Frustrating spins 1/2 on a polyhedron of 13 triangles and 1 nonagon

All 12 sites have spin s = 1/2. H = Σ J Sᵢ·Sⱼ over 24 bonds:
J = 1 on 1–9, 2–3, 3–4, 3–11, 3–12, 5–6, 6–7, 6–10, 6–12, 8–9, 9–10, 9–11
J = x on 1–2, 1–11, 2–11, 4–5, 4–12, 5–12, 7–8, 7–10, 8–10, 10–11, 10–12, 11–12
As x rises from 0, bound the first point x* at which the ground state's total spin changes.

Bounds are rounded outwards (lower ones down, upper ones up), and the intercepts and slopes of the states' lines are rounded up. Percentages come from the printed bounds.

Write H = A + xB. For x ≤ 0, Lieb–Mattis applies to the sublattices {1,2,4,5,7,8,10,11,12} and {3,6,9}, of spins 9×1/2 = 9/2 and 3×1/2 = 3/2, so S = 3. Let E be the lowest energy with S = 3, and F that of the other 6 sectors. Certified diagonalization (<0.1 s) gives, at x = 0:
S | multiplets | energy ≥ | slope ⟨B⟩ ≤
0 | 132 | −3.816 | −0.040
1 | 297 | −3.925 | 0.500
2 | 275 | −4.174 | 1.472
3 | 154 | −4.404 | 2.682
4 | 54 | −2.288 | 2.740
5 | 11 | 0.219 | 2.917
6 | 1 | 2.999 | 3.001

Split B into solvable pieces, with S(…) summing spins:
  0.5 S(1,2,11)² ≥ 0.5×(1/2)×(3/2) = 0.375; likewise S(4,5,12)² and S(7,8,10)²
  0.5 S(10,11,12)² ≥ 0.5×(1/2)×(3/2) = 0.375
Subtract the squares' s(s+1) terms, 6×0.75 = 4.5. So B ≥ 3×0.375 + 0.375 − 4.5 = −3. By Weyl, F ≥ −4.174 − 3x while E's state at x = 0 gives E ≤ −4.403 + 2.682x, so x* ≥ 0.229/5.682 ≥ 0.0403.

E and F are concave, so they lie above their chords and below their states' lines ⟨A⟩ + x⟨B⟩. The spin holds while one of E's lines is under F's chords, and has changed once one of F's lines is under E's chords. A coarse scan first finds the spin changed at x = 0.5, so start there.
x = 0.5: E ≥ −3.125 with line −4.312 + 2.376x, and F ≥ −4.573 (S = 0) with line −3.342 − 2.46x.
  −4.403 + 2.682x minus F's chord is −0.229 at 0 and 1.511 at 0.5, so x* ≥ 0.5×0.229/1.74 ≥ 0.065.
  −3.342 − 2.46x minus E's chord is 1.062 at 0 and −1.447 at 0.5, so x* ≤ 0.5×1.062/2.509 ≤ 0.22.
x = 0.1: E ≥ −4.138 with line −4.402 + 2.645x, and F ≥ −4.037 (S = 2) with line −4.163 + 1.27x.
  [0, 0.1] is safe: at worst, at 0.1, −4.137 < −4.037.
  −4.402 + 2.645x minus F's chord is −0.1005 at 0.1 and 1.4935 at 0.5, so x* ≥ 0.1 + 0.4×0.1005/1.594 ≥ 0.125.
  −4.163 + 1.27x minus E's chord is 0.102 at 0.1 and −0.403 at 0.5, so x* ≤ 0.1 + 0.4×0.102/0.505 ≤ 0.181.
x = 0.2: E ≥ −3.876 with line −4.395 + 2.6x, and F ≥ −3.946 (S = 0) with line −3.67 − 1.377x.
  −4.395 + 2.6x minus F's chord is −0.098 at 0.1 and 0.071 at 0.2, so x* ≥ 0.1 + 0.1×0.098/0.169 ≥ 0.157.
  −4.163 + 1.27x minus E's chord is 0.102 at 0.1 and −0.033 at 0.2, so x* ≤ 0.1 + 0.1×0.102/0.135 ≤ 0.176.
x = 0.17: E ≥ −3.9536 with line −4.3978 + 2.6137x, and F ≥ −3.9521 (S = 2) with line −4.146 + 1.1412x.
  [0.1, 0.17] is safe: at worst, at 0.17, −3.9534 < −3.9521.
  −4.3978 + 2.6137x minus F's chord is −0.001371 at 0.17 and 0.07094 at 0.2, so x* ≥ 0.17 + 0.03×0.001371/0.072311 ≥ 0.1705.
  −4.146 + 1.1412x minus E's chord is 0.001604 at 0.17 and −0.04176 at 0.2, so x* ≤ 0.17 + 0.03×0.001604/0.043364 ≤ 0.1712.
x = 0.1714: E ≥ −3.9499 with line −4.3977 + 2.6131x, and F ≥ −3.9505 (S = 2) with line −4.1455 + 1.1385x.
  −4.3977 + 2.6131x minus F's chord is −0.001373 at 0.17 and 0.00068534 at 0.1714, so x* ≥ 0.17 + 0.0014×0.001373/0.00205834 ≥ 0.1709.
  −4.146 + 1.1412x minus E's chord is 0.001604 at 0.17 and −0.00049832 at 0.1714, so x* ≤ 0.17 + 0.0014×0.001604/0.00210232 ≤ 0.1711.

So 0.1709 ≤ x* ≤ 0.1711. The width is 0.12% of the lower end, and Weyl's bound reached 24% of that end. To first order in x, S = 2 would cross at (−4.174 + 4.404)/(2.682 − 1.472) ≈ 0.190. Classical spins start to cant near 0.157. Further diagonalization finds a ground state with S = 2 at x = 0.172; S = 0 at x = 0.5, 1, 1.5, 2, 3, 5 and 10.